Onsager's lower bound for U⁵²⁺

U⁵²⁺ (zirconium-like uranium) has 40 electrons and a fixed nucleus, with H = Σᵢ(−½∇ᵢ² − 92/rᵢ) + W (continuum, nonrelativistic, atomic units), where W sums 1/rᵢⱼ over 780 pairs. Bound its lowest energy E by replacing W with a one-electron potential.

Bounds are rounded outwards (lower ones down, upper ones up). Gaps and percentages come from the printed numbers.

The Hartree–Fock determinant [Kr] 4d⁴ ⁵D gives E ≤ −23688. Its repulsion, 4440, is a spherical Hartree energy of 4763 less X = 323 for exchange and self-interaction. Dropping W leaves hydrogenic shells with 2, 8, 18 and 12 electrons, so E ≥ −92²(2/2 + 8/8 + 18/18 + 12/32) = −28566.

Smear each electron into a unit cloud ∝ exp(−|x − xᵢ|²/s²). By Newton's theorem two clouds repel by at most 1/rᵢⱼ, and the 40 clouds minus any screening charge σ have positive Coulomb energy, a square that we drop. If σ is a sum of Gaussians with charges q and radii a,

W ≥ Σᵢu(rᵢ) − D,  u(r) = Σq erf(r/√(a² + s²))/r − 1/(√(2π)s),  D = ΣΣqq′/√(π(a² + a′²)).

The electrons are now independent, so E is at least the sum of the 40 lowest levels of −½∇² − 92/r + u, less D. One Gaussian, with q = 34.2, a = 0.11 and s = 0.037, makes u = 34.2 erf(r/√0.013469)/r − 1/(0.037√(2π)) and D = 34.2²/(0.11√(2π)) ≤ 4241.99. Sturm counts bound the levels from below, per electron: 1s² −3913.14, 2s² −771.84, 2p⁶ −762.49, 3s² −270.74, 3p⁶ −261.35, 3d¹⁰ −239.52, 4s² −142.80, 4p⁶ −138.57, 4d⁴ −129.78, so E ≥ −20085.82 − 4241.99 ≥ −24328.

Mean radii run from 0.016 to 0.33, so let each electron take, at each r, the allowed s that makes u largest. Each row refits the parameters (the first four rows start from the later ones), and its gap is measured from −23688.

Gaussians in σ | total charge | allowed widths | E ≥ | gap | gap/X | seconds
1 | 34.2 | 0.037 | −24328 | 640 | 1.98 | 0.7
4 | 40 | 0.033 | −24204 | 516 | 1.60 | 0.7
4 | 40.1 | 0.021, 0.056 | −24068 | 380 | 1.18 | 0.6
4 | 40.16 | 0.018, 0.039, 0.089 | −24031 | 343 | 1.06 | 0.7
1 | 34.6 | all | −24198 | 510 | 1.58 | 0.2
2 | 38.1 | all | −24014 | 326 | 1.01 | 0.3
3 | 39.6 | all | −23994 | 306 | 0.947 | 0.9
4 | 39.9 | all | −23992 | 304 | 0.941 | 1

Of the first row's gap, more Gaussians alone remove 19%, free widths alone 20%, and both 53%.

With the single width 0.033, (q, a) = (1.3, 0.034), (4, 0.047), (16.2, 0.1), (18.5, 0.25) gives D ≤ 4428.42 and, per electron, the lower bounds 1s² −3884.22, 2s² −763.86, 2p⁶ −750.16, 3s² −266.91, 3p⁶ −258.00, 3d¹⁰ −238.33, 4s² −132.44, 4p⁶ −128.20, 4d⁴ −119.66, so E ≥ −19774.96 − 4428.42 ≥ −24204.

The last row's (q, a) = (1.7, 0.016), (5.4, 0.043), (16.5, 0.11), (16.3, 0.27) gives D ≤ 4604.13 (the unrounded sum of self-energies near 72.1, 271, 987, 393 and cross terms near 226, 285, 116, 851, 363, 1041). At a few radii, with one term for each Gaussian and the smeared electron's self-energy last, adding the terms as rounded:

r | best s | u(r) | screened charge 92 − ru
0.01 | 0.011 | 91 + 135 + 168 + 68 − 36 = 426 | 87.7
0.02 | 0.014 | 69 + 126 + 166 + 68 − 28 = 401 | 84.0
0.05 | 0.023 | 33.6 + 92.1 + 155.4 + 67.1 − 17.3 = 330.9 | 75.5
0.1 | 0.037 | 17.0 + 53.3 + 128.2 + 64.6 − 10.8 = 252.3 | 66.8
0.2 | 0.067 | 8.5 + 27.0 + 80.2 + 56.3 − 6.0 = 166.0 | 58.8
0.5 | 0.19 | 3.40 + 10.80 + 32.96 + 31.55 − 2.10 = 76.61 | 53.7

Its lowest levels, beside those of the bare nucleus:

subshell | electrons | −92²/2n² | level ≥ | running sum
1s | 2 | −4232 | −3822.60 | −7645.20
2s | 2 | −1058 | −752.04 | −9149.28
2p | 6 | −1058 | −732.84 | −13546.32
3s | 2 | −470 | −262.72 | −14071.76
3p | 6 | −470 | −253.41 | −15592.22
3d | 10 | −470 | −235.92 | −17951.42
4s | 2 | −265 | −125.88 | −18203.18
4p | 6 | −265 | −121.56 | −18932.54
4d | 4 | −265 | −113.73 | −19387.46

So E ≥ −19387.46 − 4604.13 ≥ −23992, and the gap of 304 is 1.3% of the upper bound's size and 6.8% of the repulsion. Deleting each Gaussian in turn, without refitting, costs 65, 295, 1071 and 403.

Evaluating each step in the determinant splits the gap (uncertified):

source | first row | last row
smearing | 297.0 | 134.0
square: clouds about their spherical mean | 220.1 | 167.5
square: that mean minus σ | 114.2 | 0.3
the rest: orbital relaxation, mesh and rounding | 8.7 | 2.2

The hole energy, u minus the potential of σ, stands in for exchange. Per electron:

orbital | ⟨r⟩ | s there | exchange | hole energy | ratio
1s | 0.016 | 0.013 | −32.4 | −49.4 | 1.5
2s | 0.069 | 0.028 | −13.5 | −23.3 | 1.7
2p | 0.058 | 0.025 | −13.4 | −26.0 | 1.9
3s | 0.17 | 0.057 | −6.63 | −12.1 | 1.8
3p | 0.16 | 0.054 | −6.49 | −12.8 | 2.0
3d | 0.14 | 0.048 | −6.29 | −13.7 | 2.2
4s | 0.33 | 0.11 | −3.22 | −6.32 | 2.0
4p | 0.33 | 0.11 | −2.95 | −6.51 | 2.2
4d | 0.31 | 0.11 | −2.98 | −6.68 | 2.2

Summed over the determinant's electrons, hole energies overshoot exchange by 34, 95, 123 and 42 in shells n = 1, 2, 3 and 4. The gap is 2.7 times the 4d orbital's binding energy, 111.